Barta bounds for the 2pσ level of ON¹⁴⁺ at R = 1

An electron in ℝ³ has H = −½Δ − 8/r_A − 7/r_B in atomic units, with A and B fixed 1 apart. With ξ = r_A+r_B and η = r_B−r_A, 2pσ is f(ξ)g(η), where f has no node and g has one node. We enclose its energy E without any integral.

Bounds are rounded outwards (lower ones down, upper ones up). Gaps come from the printed bounds.

For E = −2p², 2r_Ar_B(H−E) acts on fg as the sum of
X = −(ξ²−1)∂² − 2ξ∂ + p²(ξ²−1) − 15ξ and Y = −(1−η²)∂² + 2η∂ + p²(1−η²) − η.
X's lowest eigenvalue α and Y's second β grow with p and cancel at 2pσ, so α + β ≥ 0 at some p proves E ≥ −2p². Barta's inequality, applied between the nodes, keeps them within the ranges of Xf/f and Yg/g for trial functions with the right numbers of nodes. These ratios have poles unless Xf and Yg vanish at the nodes.

From below, take p = 4.04, t = (ξ−1)/(ξ+1) in [0,1), and f = (ξ+1)^(0.857) e^(−4.04ξ)h(t). Then Xf/f has the term (8.08×1.857 − 15)ξ ≥ 0.00456, and the rest is −7.7816 − 0.7344t − [t(1−t)²h″ + (1 − 16.446t − 0.714t²)h′]/h. Put h = exp(∫v dt) with v = 0.044. That makes the rest
−7.8256 − 0.0128t + 0.0353t² − 0.0019t³,
whose turning and end values are −7.8256 at t = 0, −7.8267 at 0.18 and −7.8050 at 1. Adding the ξ term's 0.00456, α ≥ −7.823.
Put g = (η−0.834)exp(∫v dη) with v = ℓ + (η−0.834)(4.954 + 2.495η + 0.6η²), where ℓ ≈ 2.7394 has the least degree that makes Yg vanish at 0.834. Then Yg/g = 16.3216 − η − 16.3216η² − (1−η²)(4.8114 − 4.0109η + 4.5013η² + 9.7910η³ + 7.4262η⁴ + 2.3935η⁵ + 0.36η⁶) + 2η(−1.3922 + 2.8732η + 1.9946η² + 0.6η³) − (3.3386 − 0.4888η − 8.708η² − 4.99η³ − 1.2η⁴), the last bracket coming from differentiating the factor (η−0.834). That is
8.1715 + 0.7154η − 1.5571η² − 4.8227η³ − 0.5250η⁴ + 7.3975η⁵ + 7.0662η⁶ + 2.3935η⁷ + 0.36η⁸,
whose turning and end values are 7.8321 at η = −1, 7.8311 at −0.97, 8.2282 at 0.14, 7.8492 at 0.54 and 19.1993 at 1. So β ≥ 7.831, α + β ≥ 0.008, and E ≥ −2(4.04)² ≥ −32.644. Here and below, coefficients are shown rounded, but each step and value uses the exact ones.

From above, take p = 4.01, and f = (ξ+1)^(0.87) e^(−4.01ξ)h(t). Then Xf/f has the term (8.02×1.87 − 15)ξ ≤ −0.0026, and the rest is −7.8474 − 0.7569t − [t(1−t)²h″ + (1 − 16.3t − 0.74t²)h′]/h. Put h = exp(∫v dt) with v = 0.044. That makes the rest
−7.8914 − 0.0416t + 0.0364t² − 0.0019t³,
whose turning and end values are −7.8914 at t = 0, −7.9037 at 0.60 and −7.8985 at 1. Adding the ξ term's −0.0026, α ≤ −7.894.
Put g = (η−0.265)exp(∫v dη) with v = ℓ + (η−0.265)(3.406 + 0.761η − 0.371η²), where ℓ ≈ 0.2850 has the least degree that makes Yg vanish at 0.265. Then Yg/g = 16.0801 − η − 16.0801η² − (1−η²)(3.5857 − 2.2392η + 8.0934η² + 5.9653η³ − 1.6392η⁴ − 0.6376η⁵ + 0.1376η⁶) + 2η(−0.6176 + 3.2043η + 0.8593η² − 0.371η³) − (4.6609 + 0.9520η − 7.554η² − 1.522η³ + 0.742η⁴)
= 7.8334 − 0.9479η − 6.6251η² − 4.9639η³ + 8.2486η⁴ + 6.6029η⁵ − 1.7768η⁶ − 0.6376η⁷ + 0.1376η⁸,
whose turning and end values are 7.7642 at η = −1, 7.8720 at −0.90, 7.5571 at −0.52, 7.8697 at −0.08, 5.0547 at 0.71 and 7.8712 at 1. So β ≤ 7.872, α + β ≤ −0.022, and E ≤ −2(4.01)² ≤ −32.16.

At p = 4.04, α's floor −7.823 becomes −8.52 without the coefficient 0.044. At p = 4.04, β's floor 7.831 becomes 5.01 with the node 0.834 at 0.784, 5.49 with the node 0.834 at 0.884, −10.37 without the coefficient 4.954, −4.64 without the coefficient 2.495 and 5.63 without the coefficient 0.6. Without (ξ+1)^(0.857), Xf/f would fall like −6.92ξ and give no bound.

Tuning p, the nodes and the polynomials in the two exponents, of the listed degrees in t and η, gives these bounds on E. It starts from a fit to the finite-difference results below. The slack is how far the floors lie under α and β at the true p.
degrees | lower | upper | gap/(−E) | slack under α, β | time
0, 1 | −85.4 | −17.2 | 209% | 0.7, 6 | 80 ms
0, 2 | −36.1 | −29.0 | 22% | 0.7, 0.4 | 0.2 s
1, 3 | −32.8 | −31.0 | 5.5% | 0.0001, 0.04 | 0.2 s
1, 4 | −32.60 | −32.23 | 1.1% | 0.0001, 0.04 | 0.5 s
2, 5 | −32.594 | −32.519 | 0.23% | 4×10⁻⁶, 0.009 | 0.3 s
3, 7 | −32.568 | −32.555 | 0.040% | <10⁻⁶, 0.002 | 0.5 s
4, 9 | −32.5622 | −32.5595 | 0.0083% | <10⁻⁶, 0.0004 | 0.2 s

Finite differences, uncertified, give E ≈ −32.5605 and α = −β ≈ −7.834, with g vanishing at η ≈ 0.579.